A rational local energy for a well between two plateaus

(a) A particle on the line has H = −d²/dx² + V with V = −2 tanh⁴x + tanh³x + 20 tanh²x (ħ²/2m = 1). E₀ is its lowest energy. Bound E₀ by Barta's inequality, with a polynomial factor in the positive function, and by a trial state.
(b) As in (a), with V = −2 tanh⁴x + 2 tanh³x + 20 tanh²x.
(c) As in (a), with V = −2 tanh⁴x + 9 tanh³x + 20 tanh²x.

Bounds are rounded outwards (lower ones down, upper ones up). Gaps and percentages come from the rounded numbers as printed.

(a) Put t = tanh x ∈ (−1, 1), so that t′ = 1 − t² and V = −2t⁴ + t³ + 20t², which tends to 17 on the left and 19 on the right.

If ψ > 0 and U = Hψ/ψ, the energy of any gψ is ∫ψ²(g′² + Ug²), so E₀ ≥ inf U.

Take ψ = φ = e^(−x/10) (sech x)^(15/4). Then
  ψ′/φ = −15t/4 − 1/10
  ψ″/φ = 285t²/16 + 3t/4 − 187/50
  U = −2t⁴ + t³ + 35t²/16 − 3t/4 + 187/50
  U − 11/3 = −2t⁴ + t³ + 35t²/16 − 3t/4 + 11/150 = (t + 1)[(t − 1/6)²(215/96 − 2t) + (3/32)(t − 1/18)²] + 13/1200 ≥ 0
so E₀ ≥ 11/3 > 3.6666.

Take ψ = (1 + t/8)φ with φ = e^(−x/8) (sech x)^(15/4). Then
  ψ′/φ = −19t²/32 − 241t/64
  ψ″/φ = 437t³/128 + 2299t²/128 − 367t/512 − 241/64
  U = (−t⁵/4 − 15t⁴/8 + 11t³/128 + 261t²/128 + 367t/512 + 241/64)/(1 + t/8)
  (t + 8)(U − 15/4) = −2t⁵ − 15t⁴ + 11t³/16 + 261t²/16 + 127t/64 + 1/8 = (t + 1/16)²[(t + 1)[(1 − t)(2t + 59/4) + 69/128] + 391/512] + (8165/131072 − 1053t/32768) ≥ 0
so E₀ ≥ 15/4 = 3.75.

Upper bound. The mean energy of any trial state is at least E₀. Take ψ = φ = (sech x)^(23/6), so that ψ′/φ = −23t/6. Averaging over the normalized φ², (n + 23/3)⟨tⁿ⁺¹⟩ = n⟨tⁿ⁻¹⟩, so ⟨t²⟩ = 3/26, ⟨t³⟩ = 0 and ⟨t⁴⟩ = 27/832. Then
  kinetic = ⟨529t²/36⟩ = 529/312
  potential = ⟨−2t⁴ + t³ + 20t²⟩ = −27/416 + 30/13 = 933/416
and E₀ ≤ 529/312 + 933/416 = 4915/1248 < 3.9384.

So 3.7500 ≤ E₀ ≤ 3.9384, a gap of 4.8% of the zero-point energy. Numerically (uncertified) E₀ ≈ 3.93619. On the same scale the lower bounds 3.6666 and 3.7500 miss it by 6.8% and 4.7%, and the upper by 0.056%.

(b) Put t = tanh x ∈ (−1, 1), so that t′ = 1 − t² and V = −2t⁴ + 2t³ + 20t², which tends to 16 on the left and 20 on the right.

Take ψ = φ = e^(−x/10) (sech x)^(18/5). Then
  ψ′/φ = −18t/5 − 1/10
  ψ″/φ = 414t²/25 + 18t/25 − 359/100
  U = −2t⁴ + 2t³ + 86t²/25 − 18t/25 + 359/100
  U − 71/20 = −2t⁴ + 2t³ + 86t²/25 − 18t/25 + 1/25 = (t − 1/10)²[(t + 1)(18/5 − 2t) + 82/525] + (1/42)(t + 8/25)² ≥ 0
so E₀ ≥ 71/20 = 3.55.

Take ψ = (1 + t/4)φ with φ = e^(−11x/40) (sech x)^(15/4). Then
  ψ′/φ = −19t²/16 − 611t/160 − 1/40
  ψ″/φ = 437t³/64 + 5909t²/320 − 7879t/6400 − 6099/1600
  U = (−t⁵/2 − 3t⁴/2 + 11t³/64 + 491t²/320 + 7879t/6400 + 6099/1600)/(1 + t/4)
  (t + 4)(U − 189/50) = −2t⁵ − 6t⁴ + 11t³/16 + 491t²/80 + 1831t/1600 + 51/400 = (t + 1/10)²[(t + 1)(1 − t)(2t + 28/5) + (57/250 − 69t/400)] + (3461/50000 − 79t/2000) ≥ 0
so E₀ ≥ 189/50 = 3.78.

Upper bound. Take ψ = φ = e^(−x/20) (sech x)^(39/10), so that ψ′/φ = −39t/10 − 1/20. Averaging over the normalized φ², (n + 39/5)⟨tⁿ⁺¹⟩ = n⟨tⁿ⁻¹⟩ − (1/10)⟨tⁿ⟩, so ⟨t⟩ = −1/78, ⟨t²⟩ = 71/624, ⟨t³⟩ = −11/2912 and ⟨t⁴⟩ = 3317/104832. Then
  kinetic = ⟨1521t²/100 + 39t/100 + 1/400⟩ = 2769/1600 − 1/200 + 1/400 = 553/320
  potential = ⟨−2t⁴ + 2t³ + 20t²⟩ = −3317/52416 − 11/1456 + 355/156 = 115567/52416
and E₀ ≤ 553/320 + 115567/52416 < 3.933.

So 3.780 ≤ E₀ ≤ 3.933, a gap of 3.9% of the zero-point energy. Numerically (uncertified) E₀ ≈ 3.9311. On the same scale the lower bounds 3.550 and 3.780 miss it by 9.7% and 3.8%, and the upper by 0.048%.

(c) Put t = tanh x ∈ (−1, 1), so that t′ = 1 − t² and V = −2t⁴ + 9t³ + 20t², which tends to 9 on the left and 27 on the right.

Take ψ = φ = (sech x)^(5/2). Then
  ψ′/φ = −5t/2
  ψ″/φ = 35t²/4 − 5/2
  U = −2t⁴ + 9t³ + 45t²/4 + 5/2
  U − 5/2 = −2t⁴ + 9t³ + 45t²/4 = t²(t + 1)(11 − 2t) + t²/4 ≥ 0
so E₀ ≥ 5/2 = 2.5.

Take ψ = (1 + 2t/3)φ with φ = e^(−5x/6) sech³x. Then
  ψ′/φ = −8t²/3 − 32t/9 − 1/6
  ψ″/φ = 40t³/3 + 148t²/9 − 101t/54 − 41/12
  U = (−4t⁵/3 + 4t⁴ + 9t³ + 32t²/9 + 101t/54 + 41/12)/(1 + 2t/3)
  (2t + 3)(U − 27/8) = −4t⁵ + 12t⁴ + 27t³ + 32t²/3 − 41t/36 + 1/8 = (t − 1/24)²[(t + 5/6)²(55/3 − 4t) + (29t/144 + 31/144)] + (1 − t)(6413/82944 − t/32) + 49/1944 ≥ 0
so E₀ ≥ 27/8 = 3.375.

Upper bound. Take ψ = φ = e^(−x/3) (sech x)^(11/3), so that ψ′/φ = −11t/3 − 1/3. Averaging over the normalized φ², (n + 22/3)⟨tⁿ⁺¹⟩ = n⟨tⁿ⁻¹⟩ − (2/3)⟨tⁿ⟩, so ⟨t⟩ = −1/11, ⟨t²⟩ = 7/55, ⟨t³⟩ = −1/35 and ⟨t⁴⟩ = 463/11935. Then
  kinetic = ⟨121t²/9 + 22t/9 + 1/9⟩ = 77/45 − 2/9 + 1/9 = 8/5
  potential = ⟨−2t⁴ + 9t³ + 20t²⟩ = −926/11935 − 9/35 + 28/11 = 5277/2387
and E₀ ≤ 8/5 + 5277/2387 = 45481/11935 < 3.811.

A more flexible state does better. Take ψ = (1 + 2t/3)φ with φ = e^(−x) (sech x)^(7/2), so that ψ′/φ = −3t² − 25t/6 − 1/3. Averaging over the normalized φ², (n + 7)⟨tⁿ⁺¹⟩ = n⟨tⁿ⁻¹⟩ − 2⟨tⁿ⟩, so ⟨t⟩ = −2/7, ⟨t²⟩ = 11/56, ⟨t³⟩ = −3/28, ⟨t⁴⟩ = 9/112, ⟨t⁵⟩ = −3/56 and ⟨t⁶⟩ = 19/448. Then
  norm = ⟨4t²/9 + 4t/3 + 1⟩ = 11/126 − 8/21 + 1 = 89/126
  kinetic = ⟨9t⁴ + 25t³ + 697t²/36 + 25t/9 + 1/9⟩ = 81/112 − 75/28 + 7667/2016 − 50/63 + 1/9 = 261/224
  potential = ⟨−8t⁶/9 + 4t⁵/3 + 170t⁴/9 + 107t³/3 + 20t²⟩ = −19/504 − 1/14 + 85/56 − 107/28 + 55/14 = 191/126
and E₀ ≤ (261/224 + 191/126)/(89/126) = 5405/1424 < 3.796.

So 3.375 ≤ E₀ ≤ 3.796, a gap of 11% of the zero-point energy. Numerically (uncertified) E₀ ≈ 3.7872. On the same scale the lower bounds 2.500 and 3.375 miss it by 34% and 11%, and the upper bounds 3.811 and 3.796 by 0.63% and 0.23%.